Be³⁺ in a cavity of radius 2.5 and in an electric field of 0.8, m = 1: a lower bound from the local energy, built term by term

An electron moves at distance r from a nucleus of charge 4 fixed at the origin. An electric field of 0.8 is parallel to z. A hard wall confines it to r ≤ 2.5. E is the lowest level with angular momentum 1 about the z axis. In atomic units
  H = −∇²/2 + V, with V = 4z/5 − 4/r.
A large variational calculation gives E ≈ −2.00064 (computed). The task is to prove a lower bound without a basis set.

The configurations are |z| ≤ r with r ≤ 2.5. The lowest state is unique and has no nodes beyond those that its symmetry forces, so it is χ times a function of r and z, where χ = x + iy. As ∇²χ = 0, ∇²(χf) = χΔf, where Δf = ∇²f + 2∇χ·∇f/χ. Then
  |∇r|² = 1, |∇z|² = 1, ∇r·∇z = z/r, Δr = 4/r, Δz = 0.

The local energy of φ = χ exp(−S) is
  W = Hφ/φ = V + ΔS/2 − |∇S|²/2.
For any state ψ of this form, integration by parts gives ⟨ψ|H − W|ψ⟩ = ∫|∇ψ − ψ∇φ/φ|²/2 ≥ 0, so E ≥ inf W (Barta's inequality). Here S must be finite inside the region. It may have cusps, but no kink across a surface, which would add a delta function to W. W is concave in the coefficients of S, so optimizing them is a convex problem with one constraint for each configuration, and only a few constraints are active. Adding a multiple of f to S changes W at the rate Δf/2 − ∇S·∇f. It can raise the best bound by at most its coefficient times the sum of these rates, weighted by the active constraints' Lagrange multipliers. Limits are for ε → 0⁺. Where W diverges, the constraint is that its leading coefficient is not negative, and the rates are those of that coefficient. The rates use the printed coefficients. Multipliers and optimized values are only computed. The multipliers add up to 1, apart from those where W diverges, and negligible ones are left out. “Proved” means that W ≥ the bound, with its denominators cleared, was verified rigorously for all configurations by Bernstein subdivision. Proved bounds are rounded down, and the gaps and their percentages come from the bounds and E as printed.

Start with S = αr + βz + γ ln(2.5 − r), for which
  W = 2(α − 2)/r − β²/2 + 4z/5 − 2γ/(r(2.5 − r)) − γ/(2(2.5 − r)²) − (α − γ/(2.5 − r))²/2 − βz(α − γ/(2.5 − r))/r.
With γ = −0.5, β = 0.5 and α = 1.86, E ≥ −2.53 is proved, which leaves a gap of 0.53 to the computed E.
At the optimum, the active constraints are:
  (1) r = 2, z = −2 (along −z): multiplier 0.52
  (2) r = 0.48, z = 0.48 (along +z): multiplier 0.48
Constraint (1) lies on z = −r, where
  W = 2(α − 2)/r − 4r/5 − 4γ/(r(5 − 2r)) − 2γ/(5 − 2r)² − (α − β − 2γ/(5 − 2r))²/2.

Each new term comes from a scan of simple ones, with constants sized from the variational wave function. Every candidate in turn is added, with all the coefficients roughly optimized, and one is picked by how much of the gap it closes, with a penalty for a long Δf. The other candidates shown are sampled afterwards, favouring those that gain, but leaving out any that beat it or nearly tie. Pairs of the candidates shown are tried too, though some may be skipped. A pair is kept only if it looks clearly better than those tried that include the term picked and have no tiny coefficient. The search also tries dropping a term that it added earlier, or changing any constant in it. These tries are reported only when they are adopted.

Round 1. About 40 candidates are tried for a term δf, including these:
  f = z/(3 + r)², Δf = 6z/(3 + r)⁴ − 12z/(r(3 + r)³).
  f = ln(5 + r − z), Δf = 4/(r(5 + r − z)) − 2/(5 + r − z)² + 2z/(r(5 + r − z)²).
  f = ln(0.5 + r − z), Δf = 4/(r(0.5 + r − z)) − 2/(0.5 + r − z)² + 2z/(r(0.5 + r − z)²).
  f = 1/(0.3 + r + z), Δf = −1200/(r(3 + 10r + 10z)³).
  f = r²/(3 + r), Δf = 10/(3 + r) − 8r/(3 + r)² + 2r²/(3 + r)³.
  f = r³z, Δf = 24rz.
With all the coefficients optimized again:
  f | rates at (1), (2) | weighted sum | best δ | bound
  z/(3 + r)² | 0.057, −0.29 | −0.11 | −3.8 | −2.27
  ln(5 + r − z) | −0.44, 0.83 | 0.17 | 4.6 | −2.09
  ln(0.5 + r − z) | −0.93, 8.3 | 3.5 | 0.31 | −2.13
  1/(0.3 + r + z) | −11, 2.7 | −4.4 | no gain (meaning under about 1% of what is left to gain)
  r²/(3 + r) | −0.80, 0.61 | −0.12 | −1.8 | −2.34
  r³z | 28, 1.6 | 15 | 0.0054 | −2.47
Keep ln(5 + r − z), so that S = αr + βz + γ ln(2.5 − r) + δ ln(5 + r − z).
With δ = 4.6, γ = −0.68, β = 1.16 and α = 0.84, E ≥ −2.091 is proved, which leaves a gap of 0.090.
At the optimum, the active constraints are:
  (1) r = 1.79, z = −0.41 (at 103° to +z): multiplier 0.59
  (2) r = 0.54, z = −0.08 (at 99° to +z): multiplier 0.41

Round 2. About 40 candidates are tried for a term ηf, including these:
  f = r²z, Δf = 14z.
  f = z²/(0.3 + r), Δf = 2/(0.3 + r) − 8z²/(r(0.3 + r)²) + 2z²/(0.3 + r)³.
  f = ln(3 + r), Δf = 4/(r(3 + r)) − 1/(3 + r)².
  f = z²/(3 + r), Δf = 2/(3 + r) − 8z²/(r(3 + r)²) + 2z²/(3 + r)³.
  f = r³, Δf = 18r.
  f = rz², Δf = 2r + 8z²/r.
With all the coefficients optimized again:
  f | rates at (1), (2) | weighted sum | best η | bound
  r²z | 0.65, −0.40 | 0.22 | no gain
  z²/(0.3 + r) | 0.49, 1.2 | 0.78 | 0.036 | −2.067
  ln(3 + r) | −0.27, 0.45 | 0.025 | 1.3 | −2.074
  z²/(3 + r) | 0.20, 0.28 | 0.23 | 0.091 | −2.074
  r³ | −6.2, 3.1 | −2.4 | −0.018 | −2.069
  rz² | 1.7, 0.58 | 1.2 | 0.0068 | −2.084
Keep z²/(0.3 + r), so that S = αr + βz + γ ln(2.5 − r) + δ ln(5 + r − z) + ηz²/(0.3 + r).
With η = 0.036, δ = 4.8, γ = −0.64, β = 1.223 and α = 0.824, E ≥ −2.068 is proved, which leaves a gap of 0.067.
At the optimum, the active constraints are:
  (1) r = 0.63, z = 0.01 (at 89° to +z): multiplier 0.42
  (2) r = 1.54, z = −0.81 (at 122° to +z): multiplier 0.26
  (3) r = 1.5, z = −1.5 (along −z): multiplier 0.17
  (4) r = 2.06, z = 0.72 (at 70° to +z): multiplier 0.15

Round 3. About 40 candidates are tried for a term ζf, including these:
  f = r³.
  f = r², Δf = 10.
  f = r²z.
  f = r²/(3 + r).
  f = r² − z², Δf = 8.
  f = z², Δf = 2.
One more from the sample is left out, because its weighted sum of rates is unreliable.
With all the coefficients optimized again:
  f | rates at (1), (2), (3), (4) | weighted sum | best ζ | bound
  r³ | 3.3, 0.67, 3.5, −22 | −1.1 | −0.010 | −2.062
  r² | 2.4, −0.71, 0.57, −8.2 | −0.31 | −0.020 | −2.065
  r²z | −0.11, 0.34, −0.54, −11 | −1.7 | −0.0093 | −2.063
  r²/(3 + r) | 0.552, −0.216, 0.0195, −1.38 | −0.028 | no gain
  r² − z² | 1.46, −0.761, 4, −6.97 | 0.050 | no gain
  z² | 0.99, 0.051, −3.4, −1.2 | −0.33 | no gain
Keep r³, so that S = αr + βz + γ ln(2.5 − r) + δ ln(5 + r − z) + ηz²/(0.3 + r) + ζr³.
With ζ = −0.01, η = 0.03, δ = 4.4, γ = −0.75, β = 1.157 and α = 0.856, E ≥ −2.063 is proved, which leaves a gap of 0.062.
At the optimum, the active constraints are:
  (1) r = 1.42, z = −0.89 (at 129° to +z): multiplier 0.56
  (2) r = 0.64, z = 0.11 (at 80° to +z): multiplier 0.38
  (3) r = 2.2, z = 1.45 (at 49° to +z): multiplier 0.06

Round 4. About 35 candidates are tried for a term κf, including these:
  f = z/(1 + r), Δf = 2z/(1 + r)³ − 6z/(r(1 + r)²).
  f = r³z.
  f = z/(1 + r)², Δf = 6z/(1 + r)⁴ − 12z/(r(1 + r)³).
  f = z³/r², Δf = 6z/r² − 14z³/r⁴.
  f = z³/(3 + r)³, Δf = 6z/(3 + r)³ − 30z³/(r(3 + r)⁴) + 12z³/(3 + r)⁵.
With all the coefficients optimized again:
  f | rates at (1), (2), (3) | weighted sum | best κ | bound
  z/(1 + r) | 0.31, −0.52, −0.50 | −0.054 | −0.11 | −2.058
  r³z | −3.5, 0.37, −84 | −6.9 | −0.0095 | −2.027
  z/(1 + r)² | 0.10, −0.35, −0.00025 | −0.077 | −0.067 | −2.058
  z³/r² | −0.053, 0.71, −1.5 | 0.15 | no gain
  z³/(3 + r)³ | −0.0021, 0.0062, −0.076 | −0.0034 | no gain
Keep r³z, so that S = αr + βz + γ ln(2.5 − r) + δ ln(5 + r − z) + ηz²/(0.3 + r) + ζr³ + κr³z.
With κ = −0.01, ζ = −0.023, η = 0.05, δ = 4.7, γ = −0.977, β = 1.193 and α = 0.717, E ≥ −2.028 is proved, which leaves a gap of 0.027.
At the optimum, the active constraints are:
  (1) r = 0.89, z = 0.02 (at 89° to +z): multiplier 0.55
  (2) r = 1.69, z = −0.91 (at 123° to +z): multiplier 0.29
  (3) r = 0.57, z = −0.57 (along −z): multiplier 0.09
  (4) r = 0.46, z = 0.46 (along +z): multiplier 0.05
  (5) r = 2.28, z = 0.16 (at 86° to +z): multiplier 0.02
Constraint (4) lies on z = r, where
  W = 2(5α + δ − 10)/(5r) + (45ζ + 4)r/5 + 12κr² + η/(0.3 + r) − 4ηr/(0.3 + r)² + ηr²/(0.3 + r)³ − 4γ/(r(5 − 2r)) − 2γ/(5 − 2r)² − (α + β + 3ζr² + 4κr³ + 2ηr/(0.3 + r) − ηr²/(0.3 + r)² − 2γ/(5 − 2r))²/2.

Round 5. About 35 candidates are tried for a term νf, including these:
  f = z²/r, Δf = 2/r − 6z²/r³.
  f = r² − z².
  f = 1/(3 + r + z), Δf = −12/(r(3 + r + z)³).
  f = z/(2 + r²), Δf = 8r²z/(2 + r²)³ − 14z/(2 + r²)².
  f = z/(3 + r)².
  f = rz².
  f = ln(2 + r²), Δf = 10/(2 + r²) − 4r²/(2 + r²)².
With all the coefficients optimized again:
  f | rates at (1), (2), (3), (4), (5) | weighted sum | best ν | bound
  z²/r | 1.1, −0.18, −5.1, −6.8, 0.35 | −0.24 | −0.015 | −2.0257
  r² − z² | 0.32, −1.8, 4, 4, −21 | −0.21 | −0.0027 | −2.0268
  1/(3 + r + z) | 0.051, 0.028, −0.39, 0.097, 0.20 | 0.0099 | 0.40 | −2.0248
  z/(2 + r²) | −0.16, 0.067, 1.2, −1.5, −0.047 | −0.037 | −0.27 | −2.0199
  z/(3 + r)² | −0.0293, 0.0249, 0.206, −0.283, −0.0191 | −0.0049 | −0.78 | −2.0251
  rz² | 0.88, −0.65, 1.3, 0.77, 1.6 | 0.48 | 0.0024 | −2.0264
  ln(2 + r²) | 0.26, −0.71, 1.3, 1.2, −3.0 | 0.054 | 0.033 | −2.0261
Keep z/(2 + r²), so that S = αr + βz + γ ln(2.5 − r) + δ ln(5 + r − z) + ηz²/(0.3 + r) + ζr³ + κr³z + νz/(2 + r²).
With ν = −0.26, κ = −0.01, ζ = −0.028, η = 0.027, δ = 3.14, γ = −0.98, β = 1.029 and α = 0.992, E ≥ −2.0206 is proved, which leaves a gap of 0.020.
At the optimum, the active constraints are:
  (1) r = 1.09, z = −0.06 (at 93° to +z): multiplier 0.634
  (2) r = 1.83, z = −0.8 (at 116° to +z): multiplier 0.19
  (3) r = 0.7, z = −0.7 (along −z): multiplier 0.12
  (4) r = 0.25, z = 0.25 (along +z): multiplier 0.05
  (5) r = 2.34, z = 0.29 (at 83° to +z): multiplier 0.006

Round 6. Try other constants in the term z²/(0.3 + r), written as z²/(k + r):
  k = 0.05: −2.0261
  k = 0.1: −2.0242
  k = 1: −2.0152
  k = 2: −2.0141
Keep k = 2, so that S = αr + βz + γ ln(2.5 − r) + δ ln(5 + r − z) + ηz²/(2 + r) + ζr³ + κr³z + νz/(2 + r²).
With ν = −0.29, κ = −0.01, ζ = −0.026, η = 0.075, δ = 3.14, γ = −0.968, β = 1.044 and α = 0.9896, E ≥ −2.0144 is proved, which leaves a gap of 0.014.
At the optimum, the active constraints are:
  (1) r = 0.98, z = 0.06 (at 86° to +z): multiplier 0.66
  (2) r = 0.76, z = −0.76 (along −z): multiplier 0.13
  (3) r = 1.9, z = −0.87 (at 117° to +z): multiplier 0.1
  (4) r = 1.73, z = −1.73 (along −z): multiplier 0.07
  (5) r = 2.25, z = 0.37 (at 81° to +z): multiplier 0.02
  (6) r = 0.14, z = 0.14 (along +z): multiplier 0.02

Round 7. About 25 candidates are tried for a term τf, including these:
  f = ln(0.5 + r − z).
  f = z².
  f = z³/(3 + r)³.
  f = z²/r.
With all the coefficients optimized again:
  f | rates at (1), (2), (3), (4), (5), (6) | weighted sum | best τ | bound
  ln(0.5 + r − z) | −0.14, −0.71, −0.84, −0.83, −1.3, 29 | 0.23 | 0.017 | −2.0129
  z² | 0.936, −1.33, −0.373, −5.78, 0.0768, 0.353 | 0.012 | no gain
  z³/(3 + r)³ | 0.0028, 0.037, −0.0081, 0.13, 0.0048, 0.0064 | 0.015 | 0.29 | −2.0117
  z²/r | 0.95, −4.2, 0.0098, −3.1, 0.13, −17 | −0.47 | −0.0033 | −2.0132
Keep z³/(3 + r)³, so that S = αr + βz + γ ln(2.5 − r) + δ ln(5 + r − z) + ηz²/(2 + r) + ζr³ + κr³z + νz/(2 + r²) + τz³/(3 + r)³.
With τ = 0.3, ν = −0.27, κ = −0.01, ζ = −0.026, η = 0.096, δ = 3.25, γ = −0.969, β = 1.0594 and α = 0.9686, E ≥ −2.0119 is proved, which leaves a gap of 0.011.

In all, S = 0.9686r + 1.0594z − 0.969 ln(2.5 − r) + 3.25 ln(5 + r − z) + 0.096z²/(2 + r) − 0.026r³ − 0.01r³z − 0.27z/(2 + r²) + 0.3z³/(3 + r)³
gives E ≥ −2.0119. The gap is 2.1% of the first one. Optimized, all the terms give −2.0117, and leaving out one that was added earlier would give:
  without ln(5 + r − z): −2.052
  without z²/(2 + r): −2.027
  without r³: −2.036
  without r³z: −2.059
  without z/(2 + r²): −2.021